16 free fermions in a floor plan of nine rectangles

· · A B
C D E ·
F G · ·
H I · ·

The lettered columns are 2, 2, 1 and 3 wide, and the rows, from the top, 2, 1, 1 and 3 high. Spinless fermions fill the lowest 16 levels λₙ of the continuum −∇² in their union, which has hard walls. Bound each level and the total energy. How evenly do they spread?

Bounds are rounded outwards (lower ones down, upper ones up). Gaps and percentages come from the printed bounds.

With area 29, the Li–Yau bound on the sum is 2π×16²/29 ≥ 55.46. Cutting the region into rectangles, and freeing each side that isn't entirely wall, lowers every level. A rectangle's levels are π² times the sum of (half-waves/length)² along x and y:

piece | size | hard on | levels/π²
A | 1×2 | left, top | (1/2)² + (1/4)² = 5/16; too high: (1/2)² + (3/4)² = 13/16
B | 3×2 | right, bottom, top | (1/6)² + (1/2)² = 5/18; (1/2)² + (1/2)² = 1/2; too high: (5/6)² + (1/2)² = 17/18
CDFGHI | 4×5 | left, bottom, top | (1/8)² + (1/5)² = 89/1600; (1/8)² + (2/5)² = 281/1600; (3/8)² + (1/5)² = 289/1600; (3/8)² + (2/5)² = 481/1600; (1/8)² + (3/5)² = 601/1600; (5/8)² + (1/5)² = 689/1600; (3/8)² + (3/5)² = 801/1600; (5/8)² + (2/5)² = 881/1600; (1/8)² + (4/5)² = 1049/1600; (5/8)² + (3/5)² = 1201/1600; (3/8)² + (4/5)² = 1249/1600; (7/8)² + (1/5)² = 1289/1600; too high: (7/8)² + (2/5)² = 1481/1600
E | 1×1 | right, bottom | (1/2)² + (1/2)² = 1/2; too high: (1/2)² + (3/2)² = 5/2

Hard partitions raise every level:

piece | size | levels/π²
AB | 4×2 | (1/4)² + (1/2)² = 5/16; (1/2)² + (1/2)² = 1/2; (3/4)² + (1/2)² = 13/16; (1/4)² + 1 = 17/16; too high: (1/2)² + 1 = 5/4
CDFGHI | 4×5 | (1/4)² + (1/5)² = 41/400; (1/4)² + (2/5)² = 89/400; (1/2)² + (1/5)² = 29/100; (1/2)² + (2/5)² = 41/100; (1/4)² + (3/5)² = 169/400; (3/4)² + (1/5)² = 241/400; (1/2)² + (3/5)² = 61/100; (1/4)² + (4/5)² = 281/400; (3/4)² + (2/5)² = 289/400; (1/2)² + (4/5)² = 89/100; (3/4)² + (3/5)² = 369/400; 1 + (1/5)² = 26/25; (1/4)² + 1 = 17/16; too high: 1 + (2/5)² = 29/25
E | 1×1 | too high: 1 + 1 = 2

Crouzeix–Raviart levels μₙ on triangles of diameter at most h give 1/λₙ ≤ 1/μₙ + (0.1893h)² (Liu). This proves λ₁₉ ≥ 11.1, which lets the Lehmann–Goerisch method turn 18 piecewise polynomial Ritz functions into lower bounds. Level by level, there are four lower bounds and two upper ones:

n | ≥ cut | ≥ enclosing 8×7 box | ≥ Liu | ≥ Lehmann | ≤ Ritz | ≤ partitioned
1 | 0.54 | 0.35 | 1.00 | 1.00947 | 1.00948 | 1.02
2 | 1.73 | 0.81 | 2.17 | 2.18805 | 2.18806 | 2.20
3 | 1.78 | 0.95 | 2.83 | 2.85205 | 2.85206 | 2.87
4 | 2.74 | 1.42 | 3.02 | 3.04535 | 3.04536 | 3.09
5 | 2.96 | 1.58 | 3.96 | 4.00543 | 4.00545 | 4.05
6 | 3.08 | 1.96 | 4.12 | 4.15811 | 4.15813 | 4.17
7 | 3.70 | 2.19 | 4.74 | 4.80212 | 4.80214 | 4.94
8 | 4.25 | 2.42 | 5.80 | 5.87237 | 5.87240 | 5.95
9 | 4.93 | 2.66 | 5.91 | 5.97882 | 5.97884 | 6.03
10 | 4.93 | 3.20 | 6.79 | 6.88250 | 6.88261 | 6.94
11 | 4.94 | 3.27 | 6.93 | 7.02855 | 7.02860 | 7.14
12 | 5.43 | 3.37 | 7.54 | 7.68525 | 7.68537 | 8.02
13 | 6.47 | 3.83 | 8.34 | 8.50505 | 8.50524 | 8.79
14 | 7.40 | 4.05 | 8.77 | 8.92604 | 8.92623 | 9.11
15 | 7.70 | 4.28 | 9.38 | 9.59095 | 9.59136 | 10.27
16 | 7.95 | 4.61 | 10.04 | 10.21804 | 10.21866 | 10.49

Below, bracketing sums the cut and partitioned columns, and the finer Liu row and the last row sum theirs. The other rows are separate runs. Rows with a polynomial degree use Lehmann–Goerisch and Ritz, on meshes that are plain or graded towards the re-entrant corners. Liu's totals are compared with the last upper bound.

method | size | total ≥ | total ≤ | gap/upper | time
bracketing | 4 and 3 pieces | 70.5 | 95.1 | 26% | –
Liu, h = 0.75 | 466 edges | 76.84 | – | 17% | 40 ms
Liu, h = 0.19 | 7768 edges | 91.34 | – | 1.5% | 0.7 s
degree 2 | 139 functions | no bound, as Ritz value 18 is 11.81 | 96.16 | – | 7 ms
degree 3 | 331 functions | 89.2 | 93.2 | 4.3% | 20 ms
degree 3, graded | 673 functions | 90.3 | 93.0 | 2.9% | 40 ms
degree 5, graded | 2901 functions | 92.7481 | 92.7500 | 0.0020% | 0.2 s

A uniform gas would have 0.552 particles per unit area. The trial determinant has these densities, uncertified and rounded one by one:

   ·    · 0.48 0.44
0.46 0.55 0.40    ·
0.69 0.68    ·    ·
0.60 0.61    ·    ·